First hole band in a continuum model of twisted bilayer MoTe₂ at 3°, with a 5 meV bias

Take a moiré period of 6.7 nm and a mass of 0.6 mₑ, rounded so that a wave p = (h, j), in reciprocal vectors 60° apart, costs 74|p|² = 74(h² + hj + j²) meV. Summing over g = (1, 0), (−1, 1), (0, −1), and with illustrative couplings, one valley's holes see −10 Σ cos(g·r + 145°) + 2.5 in layer 1 and −10 Σ cos(g·r − 145°) − 2.5 in layer 2. Tunnelling out of layer 2 multiplies by −24 Σ exp(iq·r), over q = (−1/3, −1/3), (2/3, −1/3), (−1/3, 2/3). Bloch vector k has p = k + G + K in layer 1 and k + G − K in layer 2, with K = (1/3, 1/3). G is any reciprocal vector. With bands E₁(k) ≤ E₂(k) ≤ …, bound the first one's width W and the gap Δ = min E₂ − max E₁, and test whether the band is topological.

Bounds not marked as approximate are rounded outwards (lower ones down, upper ones up), scaled squared distances up and margins down. Percentages and bounds on W and Δ come from the printed numbers.

The potential is at least −29.7 and the tunnelling at most 72 in norm, so H ≥ 74|p|² − 101.7. Using that on the waves beyond a cutoff, in the Schur complement, gives a lower matrix to set against Ritz's. At Γ and ±K, combine each wave with its turns by 120°, which takes (1, 0) to (−1, 1), and by 240°, weighted by 1, ωᵐ and ω²ᵐ, with ω = exp(2πi/3). H conserves this rotation index m, and the waves with |p|² ≤ 1/3 give these small matrices:

k | m | layer: diagonal entry | size of coupling | lowest level ≤ | with more waves
Γ | 0 | 1: 74/3 + 2.5 − 10 cos 145° ≈ 35.36; 2: 74/3 − 2.5 − 10 cos 145° ≈ 30.36 | 48 | −15.2 | [−17.5, −17.4]
Γ | 1 | 1: 74/3 + 2.5 − 10 cos 265° ≈ 28.04; 2: 74/3 − 2.5 − 10 cos 265° ≈ 23.04 | 24 | 1.5 | [−4.7, −4.6]
Γ | 2 | 1: 74/3 + 2.5 − 10 cos 25° ≈ 18.10; 2: 74/3 − 2.5 − 10 cos 25° ≈ 13.10 | 24 | −8.5 | [−10.7, −10.6]
K | 0 | 1: 74/3 + 2.5 − 10 cos 145° ≈ 35.36; 2: −2.5 | 24√3 | −29.2 | [−30.6, −30.5]
K | 1 | 1: 74/3 + 2.5 − 10 cos 25° ≈ 18.104 | – | 18.2 | [2.1, 2.2]
K | 2 | 1: 74/3 + 2.5 − 10 cos 265° ≈ 28.04 | – | 28.1 | [8.1, 8.2]
−K | 0 | 1: 2.5; 2: 74/3 − 2.5 − 10 cos 145° ≈ 30.36 | 24√3 | −27.4 | [−29.1, −29.0]
−K | 1 | 2: 74/3 − 2.5 − 10 cos 25° ≈ 13.104 | – | 13.2 | [−1.2, −1.1]
−K | 2 | 2: 74/3 − 2.5 − 10 cos 265° ≈ 23.04 | – | 23.1 | [5.4, 5.5]

In the whole zone |k| ≤ 1/√3, and one lower matrix serves for all levels below 4 if the omitted waves lie higher:

waves | omitted waves at least | upper − lower for E₁ and E₂ at the corners
24 | 74(√(13/3) − 1/√3)² − 101.7 ≈ 66 | up to about 0.25
42 | 74(√(19/3) − 1/√3)² − 101.7 ≈ 177 | up to about 0.0036

The rotations and a mirror with complex conjugation leave 1/6 of the zone, a triangle with corners Γ = (0, 0), K′ = (2/3, −1/3) and K = (1/3, 1/3) (K′ is equivalent to −K). Cut it into cells, and let μ ≤ E₁ be the lower matrix's least eigenvalue. For any point c, μ − 74|k − c|² is concave in k, so its least value at the corners bounds the whole cell. With rounded entries, four triangles give E₁ ≥ −33.2:

corners | μ there | c | 74 × squared distance to c | least difference
Γ, (1/3, −1/6), (1/6, 1/6) | −17.5, −25.8, −26.7 | (0.24, 0.02) | 4.7, 2.0, 1.2 | −27.9
(1/6, 1/6), (1/3, −1/6), K | −26.7, −25.8, −30.6 | (0.33, 0.15) | 1.8, 7.4, 2.6 | −33.2
(1/3, −1/6), (1/2, 0), K | −25.8, −28.9, −30.6 | (0.33, 0.15) | 7.4, 2.0, 2.6 | −33.2
(1/3, −1/6), K′, (1/2, 0) | −25.8, −29.1, −28.9 | (0.59, −0.17) | 4.9, 1.5, 1.7 | −30.7

From above, freeze each cell's lowest state at its centre. Its energy is convex in k, so the corners prove E₁ ≤ −14.9:

corners | frozen state's energy there
Γ, (1/6, −1/12), (1/6, 1/6) | −14.9, −19.3, −24.5
(1/6, −1/12), (1/3, −1/6), (1/6, 1/6) | −20.3, −23.8, −22.8
(1/6, 1/6), (1/3, −1/6), K | −26.1, −19.0, −28.2
(1/3, −1/6), K′, K | −23.6, −23.8, −20.6

E₂ is bounded from below like E₁, after adding to the lower matrix a large multiple of the projector on the centre's lowest state, which has rank one. Conversely, E₁ ≤ −30.572 at K, E₁ ≥ −17.447 at Γ and E₂ ≤ −10.639 at Γ, so Δ ≤ 6.808 and W ≥ 13.125. The slack is the distance to that, as a share of it. Now bisect the worst cell repeatedly, each half keeping its parent's bound if that is better. Here the corner values and distances aren't rounded.

triangles, at most | min E₁ ≥ | max E₁ ≤ | min E₂ ≥ | W ≤ | slack | time
4 | −33.2 | −14.9 | −12.7 | 18.3 | 39% | 89 ms
16 | −30.588 | −17.444 | −10.657 | 13.144 | 0.14% | 0.4 s

So 13.125 ≤ W ≤ 13.144 and 6.787 ≤ Δ ≤ 6.808 meV. The band is isolated, with Δ/W ≥ 0.51, and has m = 0, 0 and 0 at Γ, K and −K. Up to sign, their sum is the Chern number modulo 3, so that is a multiple of 3, perhaps zero.

As the phase varies from its 145°, these are the lowest state's m and the least margin by which it lies below the next:

phase | Γ | K | −K
10° | 0, by 37 | 0, by 53 | 0, by 50
40° | 0, by 32 | 0, by 48 | 0, by 45
70° | 0, by 23 | 0, by 42 | 0, by 38
100° | 0, by 14 | 0, by 36 | 0, by 32
130° | 0, by 8.4 | 0, by 33 | 0, by 28
160° | 0, by 6.3 | 0, by 33 | 0, by 28